Glauber dynamics of the hard-core gas on the honeycomb bilayer

Every site of the honeycomb bilayer (each site has 3 in-plane bonds and 1 interlayer bond) has a particle (●) or none (○). A configuration's weight has a factor 0 per bond with both ends occupied and 1/3 per particle. At rate 1 each site is redrawn given the rest. Bound the generator's least nonzero decay rate Δ, for all large periodic systems whose sides are multiples of 6 cells.

All bounds and ranges are rounded outwards (lower limits down, upper ones up). The percentage width comes from the printed bounds.

Dobrushin's bound. A one-site difference between two coupled copies heals at rate 1. It spreads to a neighbour no faster than its influence, the total variation by which it changes that neighbour's law. So Δ ≥ 1 − Σ influence. Throughout, outside neighbours are treated as independent, even if shared or adjacent, which only adds cases. A site's law, as one neighbour (the partner) changes, with one row for each value of its odds:
other neighbours | odds ●:○ without the partner | P(●) if the partner is ●, ○ | influence
in-plane bond:
in-plane ●●, interlayer ● | 0:1 | 0, 0 | 0
in-plane ○○, interlayer ○ | 1:3 | 0, 1/4 | 1/4
interlayer bond:
in-plane ●●● | 0:1 | 0, 0 | 0
in-plane ○○○ | 1:3 | 0, 1/4 | 1/4
Here 1 − (3·1/4 + 1·1/4) is 0, so it fails.

Pairs. Minus the generator is a sum H of projectors hₓ = 1 − (conditional average over site x), which commute unless adjacent, so H² ≥ H + Σ{h,h′} over bonds. Also {h,h′} ≥ −c(h + h′), with c the two sites' maximal correlation given the rest. The largest distinct values:
bond | their odds without each other | joint weights | c²
in-plane | 1:3, 1:3 | [[0,1], [1,3]] | 1²/(1·4·1·4) = 1/16
interlayer | 1:3, 1:3 | [[0,1], [1,3]] | 1²/(1·4·1·4) = 1/16
So the largest c on each bond equals the largest influence, and this gains nothing on Dobrushin.

Clusters. A semidefinite program shares the products in H² among the bonds and the connected sets of k sites, so that each set's Σb{h,h′} + Σah is ≥ 0 for every boundary. Then Δ ≥ 1 − Σa, summed over the sets that contain a site.
k | shapes | boundary cases | Δ ≥ (each a constant) | Δ ≥ (each a depends on the neighbours) | unknowns in the latter | seconds
2 | 2 | 4 | none | none | 2 | 0.01
3 | 2 | 16 | 0.127 | 0.127 | 12 | 0.02
4 | 6 | 61 | 0.229 | 0.229 | 39 | 0.07
5 | 10 | 243 | 0.309 | 0.309 | 120 | 0.5
Without the positive products of non-neighbours, k = 5 gives 0.0671.

Upper bound. Δ ≤ ⟨H²⟩/⟨H⟩ for any test function. Take Σεₓuₓ, with u = 1, 0 on ●, ○ and ε alternating in sign. With dₓ = hₓuₓ, the ratio is 1 + 2Σ_bonds Re(ε*ε′)⟨dd′⟩/Σ_sites |ε|²⟨d²⟩. Each average lies between its extremes over all boundary conditions of a surrounding patch:
patch | ⟨d²⟩ | ⟨dd′⟩ in-plane | ⟨dd′⟩ interlayer | Δ ≤
8 sites (0.02 s) | 0.071 to 0.17 | 0.0091 to 0.0376 | 0.01 to 0.0376 | 0.781
10 sites (0.02 s) | 0.071 to 0.153 | 0.0091 to 0.0327 | 0.01 to 0.0376 | 0.757
14 sites (0.04 s) | 0.071 to 0.122 | 0.0091 to 0.0258 | 0.01 to 0.028 | 0.695
20 sites (0.6 s) | 0.086 to 0.122 | 0.0091 to 0.0178 | 0.01 to 0.0153 | 0.695
Per cell, the last is 1 + (−12·0.0091 − 4·0.01)/(4·0.122). So 0.309 ≤ Δ ≤ 0.695, a width of 56% of the upper bound.